A donor in a prolate valley and a magnetic field

The masses along x, y and z are 1, 1 and 20. In effective atomic units H = ½(p_x + A_x)² + ½(p_y + A_y)² + 0.025p_z² − 1/r, with A = ½(−y, x, 0) for a field B = 1. Enclose E, the lowest level with L_z = m = −1 and odd parity under z → −z, in the 3D continuum.

Bounds are rounded outwards (lower ones down, upper ones up), and each ε up to which W ≥ 0 is proved is rounded down. Gaps and percentages come from the printed numbers.

Without the attraction the spectrum starts at E₀ = 0.5, the lowest Landau level.

Lowering every inverse mass to 0.05 and dropping the harmonic term leaves a Coulomb level with n = 3, so E ≥ −1/(2·0.05·3²) − 0.5 ≥ −1.6112. The kinetic energy contains 0.025(p_x² + p_y² + p_z²) and 0.475(p_x² + p_y²). Each can take part of the charge, as a Coulomb problem in 3 and 2 dimensions with n ≥ 3 and 3/2. Shares in the ratio 0.45 : 2.1375 give E ≥ −1/5.175 − 0.5 ≥ −0.6933. From above, the trial function r² e^(−λr) with nℓ = 3d has ⟨H⟩ = (83/280)λ² − (1/3)λ − 0.5 + 1/λ², and λ = 1.5 gives E ≤ 0.1115.

To prove E ≥ ε, show that H − ε has no negative eigenvalue. For a share t of the kinetic energy, write H − ε = [t(p² + λ²)/2 − 1/r] + W. The bracket is diagonal in the Sturmians, which are Coulomb functions with the common exponent λ and ⟨1/r⟩ = 1. Its entries are tλn − 1, with n = radial nodes + ℓ + 1, so only the first few are negative. W is a sum of squares ‖Xψ‖². Projecting each Xψ on a few Sturmians can only lower it, and leaves a finite matrix (Bazley–Fox).

Take t = 0.05, λ = 4.8 and ε = −0.1261, so that W = 0.475|p_x − ip_y − ½i(x − iy)|² + 0.00625(x² + y²) + 0.0001 in this sector, where |X|² means X†X. Drop the last term, which is positive. Let c₁ to c₈ be ψ's coefficients on (nℓ) = 3d, 4d, 5d, 5g, 6d, 6g, 7d, 7g. The bracket is nonnegative on all others, and on these it gives
  −0.28c₁² − 0.04c₂² + 0.2c₃² + 0.2c₄² + 0.44c₅² + 0.44c₆² + 0.68c₇² + 0.68c₈².
Projected on n ≤ 5, the term in |p_x − ip_y − ½i(x − iy)|² adds
  3.232(c₁ + 0.4492c₂ − 0.2313c₃ + 0.6218c₄ − 0.1513c₅ + 0.2090c₆ + 0.008183c₇ − 0.01011c₈)²
  + 2.687(c₂ + 0.2100c₃ − 0.08137c₄ − 0.4928c₅ + 0.6885c₆ + 0.02459c₇ − 0.03039c₈)².
The term in x² + y² adds
  0.001356(c₁ − (√6/2)c₂ + (√21/7)c₃ − (5√14/28)c₄ − (√14/28)c₅ + (√35/28)c₆)²
  + 0.002035(c₂ − (3√14/7)c₃ + (5√21/63)c₄ + (3√21/14)c₅ − 0.7476c₆ − (√21/21)c₇ + 0.2697c₈)²
  + 8.816e-4(c₃ − (31√6/52)c₅ + (3√6/13)c₇)²
  + 0.001020(c₄ − (7√10/26)c₆ + (2√55/65)c₈)²
  + 2.054e-4(c₅ − (2/3)c₇)²
  + 6.575e-4(c₆ − (√22/11)c₈)².
The sum has the diagonal 2.95, 3.30, 0.498, 1.47, 1.17, 1.86, 0.682, 0.683. Eliminating c₈ down to c₁ gives the pivots 0.683, 0.682, 1.85, 0.615, 1.43, 0.254, 0.495, 0.052. With no negative pivots, E ≥ −0.1261.

Now every square is projected on n ≤ N + 1 and ℓ ≤ max ℓ + 1. The upper bound is Rayleigh–Ritz's on n ≤ N, with its own λ, and both are checked in interval arithmetic.
N | max ℓ | functions | λ | t | lower | upper | gap/binding | seconds, given λ
3 | 2 | 1 | 5 | 0.049 | −0.19 | 0.112 | 0.62 | 0.09
4 | 3 | 2 | 4.5 | 0.049 | −0.11 | 0.078 | 0.39 | 0.09
5 | 4 | 4 | 4 | 0.049 | −0.009 | 0.042 | 0.10 | 0.1
7 | 6 | 9 | 4 | 0.049 | 0.0117 | 0.0212 | 0.020 | 0.1
9 | 8 | 16 | 4 | 0.049 | 0.01382 | 0.0159 | 0.0043 | 0.1
12 | 11 | 30 | 4 | 0.049 | 0.014122 | 0.01454 | 8.6e-4 | 0.1
16 | 15 | 56 | 5 | 0.035 | 0.0141728 | 0.014194 | 4.4e-5 | 0.1
22 | 19 | 108 | 6 | 0.025 | 0.01417529 | 0.01417628 | 2.0e-6 | 0.2
30 | 23 | 198 | 6 | 0.025 | 0.014175419 | 0.014175472 | 1.1e-7 | 0.2
The binding energy obeys 0.485824528 ≤ E₀ − E ≤ 0.485824581, and relative gaps use its lower end. The earlier lower bounds fall short of the best upper one by 335% (heaviest mass), 146% (split charge) and 29% (the worked projection).

At N = 16 and ε = 0.0141728, W = 0.4825|p_x − ip_y − ½i(x − iy)|² + 0.004375(x² + y²) + 0.0075p_z² + 0.0133272. Without the term in |p_x − ip_y − ½i(x − iy)|², the bound is −0.89; without x² + y², the bound is −0.001; without p_z², the bound is −0.012.

Keeping only the lowest angular momenta, at N = 16 and the same λ, with t searched afresh:
max ℓ | its weight in ψ at N = 30 (uncertified) | lower | upper
2 | 0.7729 | −0.11 | 0.069
4 | 0.1873 | 0.000 | 0.033
6 | 0.0332 | 0.0124 | 0.0199
8 | 0.0055 | 0.01387 | 0.0157
10 | 8.9e-4 | 0.014116 | 0.01453

At N = 16 and λ = 5, a small t leaves more Sturmians with tλn < 1, and a large t makes W ≥ 0 fail sooner:
t | 1/(tλ) | W ≥ 0 is proved up to ε = | lower
0.004 | 50.0 | 0.4460 | none found
0.009 | 22.2 | 0.3785 | none found
0.02 | 10.0 | 0.2300 | 0.0141722
0.035 | 5.71 | 0.0275 | 0.0141728
0.042 | 4.76 | −0.0670 | −0.0671

The best Ritz function's moments (uncertified), with the first trial's in brackets, are ⟨1/r⟩ ≈ 0.589 (0.500), ⟨x² + y²⟩ ≈ 3.24 (3.56), ⟨z²⟩ ≈ 0.775 (2.67), ⟨p_x² + p_y²⟩ ≈ 1.25 (1.29) and ⟨p_z²⟩ ≈ 2.98 (0.964).

Other levels, bounded the same way:
sector | level | lower | upper | level − E ≥ | ≤
m = 0, even in z | 1 | −0.96433 | −0.96430 | −0.97851 | −0.97847
m = 0, odd in z | 1 | −0.34818 | −0.34812 | −0.36236 | −0.36229
m = −1, even in z | 1 | −0.11665 | −0.11664 | −0.13083 | −0.13081

The sector's lowest level of H + gp_z² is concave in g, and its slope is the mean ⟨p_z²⟩. So the chords between lower bounds at ±g and E ≤ 0.014175472 enclose that mean.
g | lower at g | lower at −g | mean ≥ | ≤
0.007 | 0.033103483 | −0.009345441 | 2.70 | 3.37
0.0008 | 0.016531093 | 0.011761497 | 2.944 | 3.018
0.00008 | 0.014413556 | 0.013936699 | 2.9760 | 2.9847